Bounds on the lowest ²A₁ and ⁴A₁ levels of BH₃⁵⁺ (triangle with a tail, R = 1.25 bohr)

Three electrons move in the continuum around fixed nuclei: H(1), H(2) and B form an equilateral triangle of side R, and H(3) is a distance R beyond B, on the line from the triangle's centre, where R = 1.25. In atomic units Ĥ = h₁ + h₂ + h₃ + 1/r₁₂ + 1/r₁₃ + 1/r₂₃, with h = −∇²/2 − 1/r_H(1) − 1/r_H(2) − 5/r_B − 1/r_H(3). Energies omit the nuclear repulsion, 1/1.25 + 3·5/1.25 + 2·1/2.415 ≈ 13.628. The point group is C2v, with H(1) at (0, 0.63, −0.97), H(2) at (0, −0.63, −0.97), B at (0, 0, 0.11) and H(3) at (0, 0, 1.36). In each of the sectors ²A₁ (totally symmetric) and ⁴A₁, the levels are E₀ ≤ E₁ ≤ …, with each multiplet counted once. Enclose E₀.

Bounds are rounded outwards (lower ones and ρ down, upper ones up). Percentage gaps come from the printed numbers.

The simplest bound unites the centres. With the hydrogen-like g_A = −∇²/2 − 8/r_A, h = (1/8)g_H(1) + (1/8)g_H(2) + (5/8)g_B + (1/8)g_H(3), so dropping the repulsion and filling each g's shells gives at least −72 for doublets (1s² 2s) and −48 for quartets (1s 2s 2p). The states of h below −1.54 are counted by the eigenvalues above 1 of its Birman–Schwinger kernel. Expanding that in 2024 Sturmians, with a bound on the rest, shows that eigenvalue number 31 is at most 0.939, so there are only 30: 13×a₁ + 7×b₂ + 7×b₁ + 3×a₂. Gaussian orbitals |i⟩ approximate those, and 6×a₁ + 3×b₂ + 3×b₁ + a₂ more allow for correlation. Bounds on their residuals prove h ≥ Σ eᵢ|i⟩⟨i| − 1.54(1 − P), where P projects on all 43. These are the main ones used below, with their radius about the centre of charge, their mean inverse distance from each kind of centre (which shows where they sit) and their e:

orbital | √⟨r²⟩ | ⟨1/r_H(1)⟩ | ⟨1/r_B⟩ | ⟨1/r_H(3)⟩ | e
1a₁ | 0.364 | 0.80 | 5.00 | 0.80 | −14.906
2a₁ | 1.03 | 1.21 | 1.26 | 0.61 | −5.991
1b₂ | 1.01 | 0.86 | 1.30 | 0.66 | −5.391
3a₁ | 1.22 | 0.58 | 1.32 | 1.25 | −5.373
1b₁ | 1.0 | 0.72 | 1.34 | 0.69 | −5.224
4a₁ | 1.5 | 0.79 | 0.84 | 0.79 | −3.546
5a₁ | 1.9 | 0.69 | 0.82 | 0.71 | −3.156
6a₁ | 1.7 | 0.61 | 0.71 | 0.52 | −2.974
1a₂ | 1.7 | 0.60 | 0.71 | 0.52 | −2.960

Without repulsion a configuration has its bare energy, the sum of its e. Bazley's projection restores part of the repulsion: by Cauchy–Schwarz, 1/r₁₂ is at least the operator that is (Q r₁₂ Q)⁻¹ on a set Q of orbital pairs and 0 elsewhere. One use of it is to split Ĥ into pairs, as half the sum of hᵢ + hⱼ + 2/rᵢⱼ. Each term is then above −18.921 (³A₁) as a triplet and −24.571 (¹A₁) as a singlet. That gives (3/4)(−18.921 − 24.571) ≥ −32.619 for doublets, which have on average 3/2 pairs of each kind, and (3/2)(−18.921) ≥ −28.382 for quartets, whose three pairs are all triplets. With the three projected repulsions kept together, a state with an electron outside P is only known to lie above the other two electrons' bound plus that electron's −1.54. That is a ceiling on the bounds, at −27.104 − 1.54 = −28.644 for doublets and −19.864 − 1.54 = −21.404 for quartets. With all pairs in Q, the sectors with the lowest bounds are:

sector | lowest configuration | bare | configurations | E₀ ≥
²A₁ | (1a₁)² 2a₁ | −14.906 − 14.906 − 5.991 = −35.803 | 7184 | −31.078
²B₂ | (1a₁)² 1b₂ | −14.906 − 14.906 − 5.391 = −35.203 | 6620 | −30.383
²B₁ | (1a₁)² 1b₁ | −14.906 − 14.906 − 5.224 = −35.036 | 6620 | −30.160
²A₂ | (1a₁)² 1a₂ | −14.906 − 14.906 − 2.960 = −32.772 | 6064 | −28.831
⁴A₁ | 1a₁ 2a₁ 3a₁ | −14.906 − 5.991 − 5.373 = −26.270 | 3193 | −23.679
⁴B₂ | 1a₁ 2a₁ 1b₂ | −14.906 − 5.991 − 5.391 = −26.288 | 3100 | −23.440
⁴B₁ | 1a₁ 2a₁ 1b₁ | −14.906 − 5.991 − 5.224 = −26.121 | 3100 | −23.245
⁴A₂ | 1a₁ 1b₂ 1b₁ | −14.906 − 5.391 − 5.224 = −25.521 | 2948 | −22.554

The next bare energies in ²A₁ are (1a₁)² 3a₁ at −35.185, (1a₁)² 4a₁ at −33.358 and (1a₁)² 5a₁ at −32.968. The next bare energies in ⁴A₁ are 1a₁ 2a₁ 4a₁ at −24.443, 1a₁ 2a₁ 5a₁ at −24.053 and 1a₁ 2a₁ 6a₁ at −23.871. With Q limited to pairs of the lowest orbitals (54 s in all), the ceiling and the first two levels' bounds are:

orbitals | ²A₁ ceiling | E₀ ≥ | E₁ ≥ | ⁴A₁ ceiling | E₀ ≥ | E₁ ≥
2 | −29.048 | −32.882 | −31.615 | −21.838 | −25.343 | −23.844
3 | −29.045 | −32.879 | −31.611 | −21.820 | −25.343 | −23.827
4 | −28.991 | −31.564 | −31.019 | −21.671 | −23.882 | −23.512
6 | −28.979 | −31.546 | −31.005 | −21.500 | −23.875 | −23.117
9 | −28.975 | −31.496 | −30.991 | −21.464 | −23.829 | −22.899
13 | −28.971 | −31.489 | −30.985 | −21.462 | −23.825 | −22.664
30 | −28.937 | −31.438 | −30.904 | −21.450 | −23.775 | −22.177
36 | −28.926 | −31.419 | −30.883 | −21.446 | −23.764 | −22.152
43 | −28.644 | −31.078 | −30.533 | −21.404 | −23.679 | −22.099

For a normalized ψ of K symmetrized correlated Gaussians, λ = ⟨Ĥ⟩ is an upper bound and r = (Ĥ − λ)ψ is the residual. If λ < ρ ≤ E₁, then (Ĥ − E₀)(Ĥ − ρ) ≥ 0, which gives Temple's E₀ ≥ λ − ‖r‖²/(ρ − λ). Even with half its kinetic energy, h is certified to stay above −30. So with T the electrons' kinetic energy and any s > 0, Ĥ + c ≥ (T + s)/2 for c = 90 + s/2. Dividing the product by Ĥ + c discounts the residual's short wavelengths, and gives the weighted bound E₀ ≥ λ − μ(ρ + c)/(ρ − λ) for a certified μ ≥ 2⟨r|(T + s)⁻¹|r⟩. Both norms are rounded up far enough to cover the rounding of λ.

²A₁ has ρ = −30.54, s = 20 and c = 100:

K | λ | ‖r‖² | μ | Temple's bound | weighted bound | seconds
2 | −30.107 | 306 | 1.15 | no bound | no bound | 0.2
4 | −30.497 | 212 | 0.354 | no bound | no bound | 0.5
8 | −30.661 | 156 | 0.179 | −1320.0 | −133.416 | 1.1
16 | −30.735 | 96.6 | 0.0689 | −526.2 | −55.278 | 2.6
32 | −30.770 | 55.7 | 0.0223 | −273.0 | −37.505 | 8.9
64 | −30.780 | 31.5 | 0.00593 | −162.1 | −32.497 | 31
128 | −30.782 | 15.4 | 0.00120 | −94.5 | −31.127 | 110

In the last row ρ − λ = 0.242, so the weighted bound subtracts 0.00120·69.46/0.242 ≤ 0.345.

⁴A₁ has ρ = −22.099, s = 20 and c = 100:

K | λ | ‖r‖² | μ | Temple's bound | weighted bound | seconds
2 | −22.981 | 197 | 0.870 | −246.4 | −99.823 | 0.2
4 | −23.324 | 139 | 0.312 | −136.8 | −43.165 | 0.4
8 | −23.489 | 98.7 | 0.188 | −94.5 | −34.026 | 1.1
16 | −23.596 | 67.5 | 0.0751 | −68.7 | −27.505 | 2.5
32 | −23.635 | 38.6 | 0.0217 | −48.8 | −24.736 | 7.8
64 | −23.645 | 21.1 | 0.00641 | −37.3 | −23.968 | 28
128 | −23.6487 | 12.4 | 0.00166 | −31.66 | −23.7322 | 96

In the last row ρ − λ = 1.5497, so the weighted bound subtracts 0.00166·77.901/1.5497 ≤ 0.0835.

Here are the lower bounds together. In brackets is each one's gap to the best upper bound, relative to the ionization energy (the ion's ground energy, from a separate trial function, less this level's upper bound: −26.835 + 30.782 = 3.947 for ²A₁) and the mean electron repulsion (2.449 for ⁴A₁).

method | ²A₁ | ⁴A₁
united centres | −72 (1044%) | −48 (994%)
bare | −35.803 (127%) | −26.270 (107%)
pairs | −32.619 (47%) | −28.382 (193%)
Bazley, 43 orbitals | −31.078 (7.5%) | −23.679 (1.2%)
Temple | −94.5 (1614%) | −31.66 (327%)
weighted | −31.127 (8.7%) | −23.7322 (3.4%)
E₀ ∈ | [−31.078, −30.782] | [−23.679, −23.6487]

⁴A₁ − ²A₁ is in [7.103, 7.4293], and the first row whose bound on ⁴A₁ proves that order is "bare". Adding at least 13.628 for the centres puts ²A₁ above −17.450, at least 5.022 above separated ground-state B³⁺ + H + H⁺ + H⁺ (at most −(5 − 5/16)² − 1/2 ≤ −22.472, by a screened 1s² trial function). Adding at least 13.628 for the centres puts ⁴A₁ above −10.051, at least 3.449 above separated ground-state B⁴⁺ + H + H + H⁺ (−25/2 − 1/2 − 1/2 = −13.5). The lowest doublet is ²A₁, as the same methods give ²B₂ ≥ −30.383, ²B₁ ≥ −30.160 and ²A₂ ≥ −28.831. The lowest quartet is ⁴A₁, as the same methods give ⁴B₂ ≥ −23.440, ⁴B₁ ≥ −23.245 and ⁴A₂ ≥ −22.554. The last trial functions have these means, which are not bounds (Σ runs over the electrons or their pairs, and equivalent centres are averaged):

state | kinetic energy | r₁₂ | Σ1/rᵢⱼ | Σ1/r_H(1) | Σ1/r_B | Σ1/r_H(3)
²A₁ | 24.208 | 1.02 | 4.642 | 2.863 | 10.361 | 2.100
⁴A₁ | 17.687 | 1.50 | 2.449 | 2.575 | 7.188 | 2.696